Shooting with a truncated series for a quartic-plus-octic potential in three dimensions

(a) A particle in three dimensions has H = −∇² + V with V = r⁸/4 + r⁴/4 (ħ²/2m = 1). E₀ is its lowest energy. Enclose E₀ with a few terms of a Taylor series.
(b) E₀ is its lowest energy with angular momentum ℓ = 1. The rest is as in (a).

(a) The ground state has no node, so work among radial states. Here ∇²ψ = ψ″ + 2ψ′/r, with weight r².

Solve (H − E)Pφ = 0 by a series P = Σcₙrⁿ with c₀ = 1, and cut it off, leaving (H − E)Pφ = Rφ. If P > 0 and R ≥ 0, Barta's inequality gives E₀ ≥ E. If R ≤ 0 up to a first zero of P, then Pφ cut off there is a trial state, and E₀ ≤ E.

With E = 3 and φ = e^(−5r²/4), n(n + 1)cₙ = (5n − 11/2)cₙ₋₂ − (25/4)cₙ₋₄ + (1/4)cₙ₋₆ + (1/4)cₙ₋₁₀. So c₂ = (9/2)/6 = 3/4 and c₄ = (87/8 − 25/4)/20 = 37/160. Stopping there,
  P = 37r⁴/160 + 3r²/4 + 1 > 0
  R = 37r¹²/640 + 3r¹⁰/16 + 197r⁸/640 − 161r⁶/128 + 393r⁴/320 = r⁴(r² − 1)²(37r⁴/640 + 97r²/320 + 137/160) + 97r⁶/640 + 119r⁴/320 ≥ 0
so E₀ ≥ 3.

With E = 9/2 and φ = e^(−3r²/4), n(n + 1)cₙ = (3n − 6)cₙ₋₂ − (9/4)cₙ₋₄ + (1/4)cₙ₋₆ + (1/4)cₙ₋₁₀. So c₂ = 0/6 = 0 and c₄ = (−9/4)/20 = −9/80. Stopping there,
  P(2) = 1 − 9/5 < 0
  −R = 9r¹²/320 − 71r⁸/320 − 81r⁶/320 + 11r⁴/10 = r⁶(r² − 2)²(9r²/320 + 9/80) + (37/320)r⁴(r² − 225/74)² + 1471r⁴/47360 ≥ 0 up to r = 2
so E₀ ≤ 9/2 = 4.5.

So 3.00 ≤ E₀ ≤ 4.50, a gap of 39% of the zero-point energy. Numerically (uncertified) E₀ ≈ 3.848. On the same scale the lower bound misses it by 22%, and the upper by 17%.

(b) Writing ψ = rYf(r), with Y a spherical harmonic, makes f a radial function in 5 dimensions, with ∇²f = f″ + 4f′/r and weight r⁴.

With E = 6 and φ = e^(−5r²/4), n(n + 3)cₙ = (5n − 7/2)cₙ₋₂ − (25/4)cₙ₋₄ + (1/4)cₙ₋₆ + (1/4)cₙ₋₁₀. So c₂ = (13/2)/10 = 13/20 and c₄ = (429/40 − 25/4)/28 = 179/1120. Stopping there,
  P = 179r⁴/1120 + 13r²/20 + 1 > 0
  R = 179r¹²/4480 + 13r¹⁰/80 + 1299r⁸/4480 − 3747r⁶/4480 + 947r⁴/2240 = r⁶(r² − 1)²(179r²/4480 + 543/2240) + (823/1120)r⁴(r² − 3/4)² + 3r⁶/128 + 169r⁴/17920 ≥ 0
so E₀ ≥ 6.

With E = 17/2 and φ = e^(−5r²/4), n(n + 3)cₙ = (5n − 6)cₙ₋₂ − (25/4)cₙ₋₄ + (1/4)cₙ₋₆ + (1/4)cₙ₋₁₀. So c₂ = 4/10 = 2/5, c₄ = (28/5 − 25/4)/28 = −13/560 and c₆ = (−39/70 − 5/2 + 1/4)/54 = −131/2520. Stopping there,
  P(2) = 1 + 8/5 − 13/35 − 1048/315 < 0
  −R = 131r¹⁴/10080 + 13r¹²/2240 − 877r¹⁰/10080 − 1639r⁸/2880 + 30691r⁶/20160 = r⁶(r² − 5/2)²(131r⁴/10080 + 1427r²/20160 + 7487/40320) + r⁶(19451/53760 − 6697r²/80640) ≥ 0 up to r = 2
so E₀ ≤ 17/2 = 8.5.

So 6.00 ≤ E₀ ≤ 8.50, a gap of 33% of the height above the bottom of the well. Numerically (uncertified) E₀ ≈ 7.573. On the same scale the lower bound misses it by 21%, and the upper by 12%.